Barta bounds for the 6fφ level of AlHe¹⁴⁺ at R = 1.2

An electron in ℝ³ has H = −½Δ − 13/r_A − 2/r_B in atomic units, with A and B fixed 1.2 apart. With ξ = (r_A+r_B)/1.2 and η = (r_B−r_A)/1.2, 6fφ is ρ³e^(3iφ)f(ξ)g(η), in cylindrical ρ and φ, where f has 2 nodes and g has no node. We enclose its energy E without any integral.

Bounds are rounded outwards (lower ones down, upper ones up). Gaps come from the printed bounds.

For E = −(25/18)p², 2r_Ar_B(H−E) acts on fg as the sum of
X = −(ξ²−1)∂² − 8ξ∂ + p²(ξ²−1) − 18ξ and Y = −(1−η²)∂² + 8η∂ + p²(1−η²) − 13.2η.
X's third eigenvalue α and Y's lowest β grow with p and cancel at 6fφ, so α + β ≥ 0 at some p proves E ≥ −(25/18)p². Barta's inequality, applied between the nodes, keeps them within the ranges of Xf/f and Yg/g for trial functions with the right numbers of nodes. These ratios have poles unless Xf and Yg vanish at the nodes.

From below, take p = 1.465, t = (ξ−1)/(ξ+1) in [0,1), and f = (ξ+1)^(2.15) e^(−1.465ξ)h(t). Then Xf/f has the term (2.93×6.15 − 18)ξ ≥ 0.0195, and the rest is −14.8995 − 11.0725t − [t(1−t)²h″ + (4 − 3.56t − 6.3t²)h′]/h. Put h = (t−0.427)(t−0.636)exp(∫v dt) with v ≈ 0.0388 − 0.0041t, which makes Xf vanish at 0.427 and 0.636. That makes the rest
0.6023 − 0.0836t + 0.0455t² − 0.0075t³ + 0.0004t⁴ − (2×10⁻⁵)t⁵,
which runs from 0.6023 at t = 0 to 0.5570 at 1. Adding the ξ term's 0.0195, α ≥ 0.576.
Put g = exp(∫v dη) with v = 1.61. Then Yg/g = 2.1462 − 13.2η − 2.1462η² − (1−η²)(2.5921) + 8η(1.61)
= −0.4459 − 0.32η + 0.4459η²,
whose turning and end values are 0.3200 at η = −1, −0.5033 at 0.36 and −0.3200 at 1. So β ≥ −0.504, α + β ≥ 0.072, and E ≥ −(25/18)(1.465)² ≥ −2.981. Here and below, coefficients are shown rounded, but each step and value uses the exact ones.

From above, take p = 1.448, and f = (ξ+1)^(2.215) e^(−1.448ξ)h(t). Then Xf/f has the term (2.896×6.215 − 18)ξ ≤ −0.00136, and the rest is −15.2746 − 11.5512t − [t(1−t)²h″ + (4 − 3.362t − 6.43t²)h′]/h. Put h = (t−0.4346)(t−0.6417)exp(∫v dt) with v ≈ 0.0710 − 0.0201t, which makes Xf vanish at 0.4346 and 0.6417. That makes the rest
−0.1212 + 0.0755t − 0.0396t² − 0.0398t³ + 0.0037t⁴ − 0.0004t⁵,
whose turning and end values are −0.1212 at t = 0, −0.0979 at 0.54 and −0.1218 at 1. Adding the ξ term's −0.00136, α ≤ −0.099.
Put g = exp(∫v dη) with v = 1.65. Then Yg/g = 2.0967 − 13.2η − 2.0967η² − (1−η²)(2.7225) + 8η(1.65)
= −0.6258 + 0.6258η²,
whose turning and end values are 0.0000 at η = −1, −0.6258 at 0 and 0.0000 at 1. So β ≤ 0.000, α + β ≤ −0.099, and E ≤ −(25/18)(1.448)² ≤ −2.912.

At p = 1.465, α's floor 0.576 becomes −1.38 with the node 0.427 at 0.417, −8.68 with the node 0.427 at 0.437, −20.72 with the node 0.636 at 0.626 and −2.93 with the node 0.636 at 0.646. At p = 1.465, β's floor −0.504 becomes −13.20 without the coefficient 1.61. Without (ξ+1)^(2.15), Xf/f would fall like −6.28ξ and give no bound.

Tuning p, the nodes and the polynomials in the two exponents, of the listed degrees in t and η, gives these bounds on E. It starts from a fit to the finite-difference results below. The slack is how far the floors lie under α and β at the true p.
degrees | lower | upper | gap/(−E) | slack under α, β | time
2, 0 | −4.49 | −2.00 | 84% | 0.0003, 13 | 0.1 s
2, 1 | −2.969 | −2.921 | 1.6% | 0.0003, 0.04 | 80 ms
3, 2 | −2.9660 | −2.9635 | 0.084% | 1×10⁻⁶, 0.007 | 90 ms
3, 3 | −2.96543 | −2.96508 | 0.012% | 1×10⁻⁶, 0.0005 | 0.1 s
4, 4 | −2.965388 | −2.965361 | 0.00091% | <10⁻⁶, 9×10⁻⁵ | 0.1 s
5, 6 | −2.96537969 | −2.96537932 | 1.2×10⁻⁵% | <10⁻⁶, 1×10⁻⁶ | 0.1 s

Finite differences, uncertified, give E ≈ −2.96538 and α = −β ≈ 0.4745, with f vanishing at t ≈ 0.428 and 0.637. At degree 1, the best Yg/g touches its floor at 0.35 (weight 1.00), the weights being the Lagrange multipliers of the search for the highest floor. As a distribution these have ⟨η⟩ = 0.35 and ⟨η²⟩ = 0.12, against the true 0.33 and 0.19.